Consistent marginals for a spin-(5/2, ½, ½, ½) Heisenberg strip with four sites and two triangles per cell

Each cell n ∈ ℤ has spins aₙ, bₙ, cₙ and dₙ of lengths 5/2, ½, ½ and ½ (ħ = 1), and

H = Σₙ [aₙ·bₙ + aₙ·cₙ + bₙ·cₙ + bₙ·dₙ + cₙ·dₙ + cₙ·aₙ₊₁].

Bound the ground-state energy per cell, e, by requiring a cluster's density matrix to look translation invariant.

Gaps and percentages come from the printed, rounded numbers.

On the consecutive sites a₁, b₁, c₁, d₁, a₂, b₂ (written a₁…b₂), sharing each term equally among its copies gives

K = (1/2) (a₁·b₁ + a₂·b₂) + a₁·c₁ + b₁·c₁ + b₁·d₁ + c₁·d₁ + c₁·a₂,

whose translates add up to H. The lowest sectors of K begin at −3.977 for total spin 2 (16 multiplets), −4.513 for 3 (16) and −5.0471 for 4 (15). So e ≥ −5.0471 (bounds are verified and rounded outwards). Averaged over translations, the true state has the same reduced density matrix (marginal) on a₁b₁ and a₂b₂, and minimizing ⟨K⟩ under that condition raises the bound to −4.9933. To see what matters, each row below requires one more operator to have the same mean on all its copies in the cluster. Each was picked for its gain and simplicity, from up to 13 tried at that step.

operator | copies' means in the previous optimal density matrix | e ≥ | part of the full gain so far
aₙ·bₙ | −1.46, −1.73 | −4.9933 | 100%

The multipliers of these conditions add terms that cancel between translates. Rounded, they give the certificate

K′ = 0.9 a₁·b₁ + 0.1 a₂·b₂ + a₁·c₁ + b₁·c₁ + b₁·d₁ + c₁·d₁ + c₁·a₂.

The lowest sectors of K′ begin at −4.476 for total spin 3, −4.99322 for 4 and −4.712 for 5. So e ≥ −4.9933.

Matrix-product states of bond dimension χ give e ≤ −4.810 (χ = 2), −4.943 (χ = 4), −4.9468 (χ = 8) and −4.9469 (χ = 16 to 32). The best product state found has −4.0000, so the correlation energy is about 0.9469. The table's three lower bounds impose no condition, equal means for the terms of H, and equal marginals. The gap from the third to −4.9469 is given relative to the correlation energy.

best cluster tried of each length | states | no condition | terms of H | marginals | gap | time
a₁…a₂ | 288 | −5 | −5 | −5 | 5.6% | 0.2 s
a₁…b₂ | 576 | −5.0471 | −4.9933 | −4.9933 | 4.9% | 0.2 s
d₁…b₃ | 1152 | −5.0471 | −4.9933 | −4.988 | 4.3% | 0.3 s
a₁…d₂ | 2304 | −5.123 | −4.971 | −4.968 | 2.2% | 0.5 s
a₁…a₃ | 13824 | −4.974 | −4.965 | −4.9562 | 0.98% | 11 s
c₁…d₃ | 9216 | −5.167 | −4.970 | −4.962 | 1.6% | 6 s

Hence −4.9562 ≤ e ≤ −4.9469. The lower bound comes from the marginals on a₁…a₃, by a separate certificate that is not printed. On c₁…d₃, operators outside H close 35% of the gap left at −4.970.

uncertified mean | optimum on 6 spins | on 10 | trial state
aₙ·bₙ | −1.648 | −1.651 | −1.651
aₙ·cₙ | −1.431 | −1.432 | −1.414
bₙ·cₙ | 0.214 | 0.220 | 0.216
bₙ·dₙ | −0.351 | −0.341 | −0.342
cₙ·dₙ | −0.282 | −0.283 | −0.287
cₙ·aₙ₊₁ | −1.495 | −1.474 | −1.468